Moment hierarchy for the spin-1/2 Heisenberg model on a modulated simple cubic lattice, J = (1, 0.4)

Spins 1/2 sit on an infinite simple cubic lattice with a periodic pattern of couplings. Its 3D cell has two sites (A1, A2), and A2(1,0,0) is A2 shifted by (1,0,0) cells. Each cell's six bonds form two symmetry classes:
class 1, J₁ = 1: A1–A2, A1–A2(1,0,0), A1–A2(1,−1,0) (making sheets)
class 2, J₂ = 0.4: A1–A2(0,0,−1), A1–A2(0,−1,−1), A1–A2(1,−1,−1) (making sheets)
H = Σ J Sᵢ·Sⱼ counts each bond once, with ħ = 1. Bound the ground-state energy per site, e.

Bounds and proved ranges are rounded outwards (lower ends down, upper ends up), and a tiny safety margin can shift even round values. Gaps and percentages come from the printed numbers.

Let c₁, c₂ be the means of ⟨S·S⟩ over each class. Then e = 1.5 c₁ + 0.6 c₂. Squares give a first bound. Their four-spin terms cancel by S×S = iS, and an unbonded pair is given its extreme S·S.
Let S be A1's spin, and L₁ the sum over A2, A2(1,0,0), A2(1,−1,0) and L₂ the sum over A2(0,0,−1), A2(0,−1,−1), A2(1,−1,−1). For U = −2.89 S − 0.5 L₁ − 0.18 L₂ + iS×(L₁ + 0.35 L₂) and V = 1.45 + S·(L₁ + 0.35 L₂),
  0 ≤ U†·U + V² = 8.366575 + 9.57 S·L₁ + 3.8299 S·L₂ + L₁² + 0.705 L₁·L₂ + 0.124275 L₂².
On average S·L₁ = 3c₁, S·L₂ = 3c₂, L₁² ≤ 3.75, L₁·L₂ ≤ 2.25 and L₂² ≤ 3.75, so 28.71 c₁ + 11.4897 c₂ ≥ −2267017/160000.
Multiplying by 0.05225 gives e ≥ −0.74033 + R, with the remainder R = −0.0001 c₁ − 0.00034 c₂ (rounded away from zero). Since c₁ ≤ 1/4 and c₂ ≤ 1/4, R ≥ −0.00011. So e ≥ −0.7405.

Any state bounds e from above. These repeat a unit along the given cell vectors, perhaps with commuting or disjoint gates on top, so that interval arithmetic can evaluate them on the infinite lattice.
optimized unit | repeated by | e ≤
two unentangled spins | (1,0,0) (0,1,0) (0,0,1) | −0.525 + 10⁻⁶
two spins with 6 commuting gates exp(−iθSᶻSᶻ), one a bond, in local axes | (1,0,0) (0,1,0) (0,0,1) | −0.6415
one 14-site cluster | (2,−1,0) (1,0,2) (0,2,1) | −0.6107
one 14-site cluster joined by three 4-site gates | (2,0,1) (1,−2,−1) (0,1,−1) | −0.6385

The matrix ⟨P†Q⟩ over any list of operators is positive semidefinite in every state. A ground state averaged over symmetries keeps its energy, so entries can be equated under translations and 12 point operations, and many vanish or coincide by spin symmetries and time reversal. Optimizing over the remaining entries, or moments, is a semidefinite program, whose dual certificate is verified in interval arithmetic. The list is centred on A1, with 1 included, and reach is the sum of an operator's sites' distances from the centre, in bonds. For example, with A1, A2, A2(0,0,−1) as sites 0 to 2, the matrix's real part, summed over components, includes
P \ Q | S₀ | S₁ | S₂ | iS₀×S₁ | iS₀×S₂
S₀ | 3/4 | c₁ | c₂ | −c₁ | −c₂
S₁ | c₁ | 3/4 | ⟨S₁·S₂⟩ | c₁ | 0
S₂ | c₂ | ⟨S₁·S₂⟩ | 3/4 | 0 | c₂
iS₀×S₁ | −c₁ | c₁ | 0 | 3/8 − (1/2)c₁ | (1/2)⟨S₁·S₂⟩
iS₀×S₂ | −c₂ | 0 | c₂ | (1/2)⟨S₁·S₂⟩ | 3/8 − (1/2)c₂

rung | operators added (how many) | moments | e ≥ | relative gap to −0.6415 | uncertified c₁, c₂ | seconds
1 | Sᵢ to reach 1 (7) | 5 | −1.5751 | 146% | −0.75, −0.75 | <0.1
2 | Sᵢ to reach 4 (129) | 127 | −1.5751 | 146% | −0.75, −0.75 | 0.1
3 | Sᵢ·Sⱼ on bonds to reach 3 (36) | 177 | −1.0199 | 59% | −0.51, −0.43 | 0.3
4 | Sᵢ×Sⱼ on bonds to reach 3 (36) | 276 | −0.6927 | 8.0% | −0.36, −0.25 | 0.6
5 | rank-2 SᵢSⱼ on bonds to reach 3 (36) | 276 | −0.6927 | 8.0% | −0.36, −0.25 | 0.6
6 | products of spins two steps apart to reach 2 (99) | 656 | −0.6774 | 5.6% | −0.36, −0.24 | 1
7 | three-spin products to reach 2 (60) | 1289 | −0.6772 | 5.6% | −0.36, −0.24 | 3
8 | Sᵢ to reach 5 (231); Sᵢ·Sⱼ on bonds to reach 5 (114); Sᵢ×Sⱼ on bonds to reach 5 (114); rank-2 SᵢSⱼ on bonds to reach 5 (114); three-spin products to reach 3 (180) | 4072 | −0.6709 | 4.6% | −0.35, −0.24 | 54
Rank 2 is the symmetric traceless part of the tensor product, and pairs two steps apart get all three products. Three-spin products live on connected triples, as Sᵢ(Sⱼ·Sₖ) and Sᵢ·(Sⱼ×Sₖ). The levels of a three-arm star require 3c₁ ≥ −1.25, but rungs 1, 2 and 3 have −2.25, −2.25 and −1.53. Rung 4 has −1.08.

Starting from rung 7's −0.6772, each group of operators is either dropped or extended by one shell, and the extensions' gains were used to choose rung 8:
operators | e ≥ if dropped | next reach (how many) | moments | e ≥ if extended
Sᵢ | −0.6996 | 5 (231) | 2182 | −0.6758
Sᵢ·Sⱼ on bonds | −0.6772 | 5 (114) | 1660 | −0.6772
Sᵢ×Sⱼ on bonds | −0.6908 | 5 (114) | 2023 | −0.6750
rank-2 SᵢSⱼ on bonds | −0.6772 | 5 (114) | 2394 | −0.6772
products of spins two steps apart | −0.6893 | not run | – | –
three-spin products | −0.6774 | 3 (180) | 1827 | −0.6759
Dropping Sᵢ costs most, 0.0224 or 63% of that rung's gap. Of the extensions that were run, that of Sᵢ×Sⱼ on bonds gains most, 0.0022 or 6.2% of that rung's gap. Adding Sᵢ·Sⱼ on bonds gained 0.5552 at first, but none of that is lost by dropping them now.

Rung 8 raises the −0.7405 worked out above to −0.6709, with a separate certificate that isn't printed. So −0.6709 ≤ e ≤ −0.6415, which is 0.1165 to 0.1459 below the unentangled state's −0.525. Quantum Monte Carlo on 1024 sites at temperature 1/40 gives an uncertified −0.6550 ± 0.0002, 54% of the way from the lower bound to the upper. Minimizing and maximizing a mean under rung 7 and e ≤ −0.6415 bounds it too.
symmetry-averaged mean | rung 8, uncertified | best trial state | proved range
c₁ | −0.353 | −0.333 | −0.384 to −0.299
c₂ | −0.236 | −0.237 | −0.320 to −0.110
S·S on A1–A1(1,0,0) (2 steps) | 0.206 | not run | 0.126 to 0.244
S·S on A1–A1(0,0,1) (2 steps) | 0.193 | not run | 0.077 to 0.241
S·S on A1–A2(0,1,0) (3 steps) | −0.200 | not run | −0.304 to −0.052
S·S on A1–A2(1,0,1) (3 steps) | −0.190 | not run | −0.353 to 0.035
S·S on A1–A1(1,1,0) (4 steps) | 0.186 | not run | not run

At other values of J₂, rung 7 and a state with commuting gates, its repeating unit and angles chosen afresh for each row, give these bounds, beside the rung's uncertified means:
J₂ | e ≥ | e ≤ | relative gap | c₁ | c₂ | S·S on A1–A1(1,0,0)
−0.2 | −0.6109 | −0.5719 | 6.8% | −0.38 | 0.15 | 0.19
0 | −0.5817 | −0.5191 | 12% | −0.39 | 0.00 | 0.18
0.2 | −0.6144 | −0.5750 | 6.9% | −0.37 | −0.18 | 0.20
0.6 | −0.7539 | −0.7166 | 5.2% | −0.34 | −0.27 | 0.21
0.8 | −0.8393 | −0.7983 | 5.1% | −0.32 | −0.30 | 0.22
1.2 | −1.0250 | −0.9749 | 5.1% | −0.30 | −0.32 | 0.22